Anisotropic chiral Rabi model with a Kerr term: lowest level of a sector

A doublet (σz = ±1, σ₊ = σ₋† = |↑⟩⟨↓|) couples to untruncated oscillators a and b. In units of a's quantum,
H = a†a + 1.25b†b + 1.5σz + 0.05a†²a² + 0.6(aσ₊ + a†σ₋) + 0.2(b†σ₊ + bσ₋).
Enclose the lowest energy E among the states that H connects to |0,0,↓⟩ (no quanta in a, none in b).

Bounds are rounded outwards (lower ones down, upper ones up). Gaps, misses and percentage errors come from the printed numbers.

aσ₊ annihilates |0,0,↓⟩, and b†σ₊ and a†σ₋ alternately generate |0,0,↓⟩, |0,1,↑⟩, |1,1,↓⟩, |1,2,↑⟩, |2,2,↓⟩, …. In this chain d(n) = ⟨n|H|n⟩ and β(n) = ⟨n−1|H|n⟩², counting sites from 0.
|j,j,↓⟩: d(2j) = j + 1.25j − 1.5 + 0.05j(j−1) = 0.05j² + 2.2j − 1.5, β(2j) = 0.36j.
|j,j+1,↑⟩: d(2j+1) = j + 1.25(j+1) + 1.5 + 0.05j(j−1) = 0.05j² + 2.2j + 2.75, β(2j+1) = 0.04(j+1).
Thus d = −1.5, 2.75, 0.75, 5, 3.1, 7.35, 5.55, 9.8, … and β = 0, 0.04, 0.36, 0.08, 0.72, 0.12, 1.08, 0.16, ….

For any weight q > 0, a link can lower the energy by at most qψ(n)² + (β/q)ψ(n−1)², by a completed square. So H ≥ diag R, with R(n) = d(n) − q(n) − β(n+1)/q(n+1) and q(0) = 0. The weights q(2j) = j and q(2j+1) = 2.5(j+1) give
R(2j) = 0.05j² + 2.2j − 1.5 − j − 0.016 = 0.05j² + 1.2j − 1.516,
R(2j+1) = 0.05j² + 2.2j + 2.75 − 2.5(j+1) − 0.36 = 0.05j² − 0.3j − 0.11.
So R = −1.516, −0.11, −0.266, −0.36, 1.084, … and E ≥ R(0) = −1.516.

Now keep sites 0 to 3 exact. For the tail, q(2j) = 2j and q(2j+1) = 2(j+1) give
R(2j) = 0.05j² + 2.2j − 1.5 − 2j − 0.02 = 0.05j² + 0.2j − 1.52,
R(2j+1) = 0.05j² + 2.2j + 2.75 − 2(j+1) − 0.18 = 0.05j² + 0.2j + 0.57.
Beyond site 3, R(n) ≥ R(4) = −0.92 ≥ x = −1.5099, so there the pivots of H − x, eliminated inwards by p(n) = d(n) − x − β(n+1)/p(n+1), are at least q(n). From q(4) = 4, rounding down:
p(3): 6.5099 − 0.72/4 → 6.3299
p(2): 2.2599 − 0.08/6.3299 → 2.2472
p(1): 4.2599 − 0.36/2.2472 → 4.0997
p(0): 0.0099 − 0.04/4.0997 → 0.0001
All are positive, so E ≥ −1.5099. The state ψ = (100, −5, 1) has Σψ² = 10026 and Σdψ² = −15000 + 68.75 + 0.75 = −14930.5, and the links subtract 2(500√0.04 + 5√0.36) ≥ 206, so ⟨H⟩ ≤ (−14930.5 − 206)/10026 ≤ −1.5097.

The coupling lowers the level by S = d(0) − E ≈ 0.00976. Each row is a separate certificate, whose pivots keep more digits than the worked ones.
last site kept | lower (pivots) | upper (chain cut there) | gap/S | time
1 | −1.50981 | −1.50939 | 0.043 | 4 ms
2 | −1.5097585 | −1.5097550 | 3.6e-4 | 4 ms
3 | −1.509757164 | −1.509757104 | 6.1e-6 | 3 ms

The bound −1.516 misses by 64% of S, of which 57% is ⟨R⟩ − R(0) and 43% the dropped squares. Uncertified, ⟨a†a⟩ ≈ 1.70e-4, ⟨b†b⟩ ≈ 0.00254 and ⟨σz⟩ ≈ −0.995.

Second-order perturbation theory about site 0 gives −1.5 − 0.04/4.25 ≈ −1.509412, which is too high by 3.5% of S. Fourth order adds (0.04/4.25²)(0.04/4.25 − 0.36/2.25) ≈ −0.000333, and the sum, −1.509745, is too high by 0.12% of S.

With the couplings scaled by λ, new round weights, and the miss and S taken from each row's upper bound:
λ | bound from the least R | E | its miss/S
0.25 | −1.501000 | [−1.500590, −1.500589] | 70%
0.5 | −1.50400 | [−1.50238, −1.50237] | 69%
1.5 | −1.5360 | [−1.5231, −1.5230] | 57%
2 | −1.5640 | [−1.5439, −1.5438] | 46%
3 | −1.6800 | [−1.6232, −1.6231] | 46%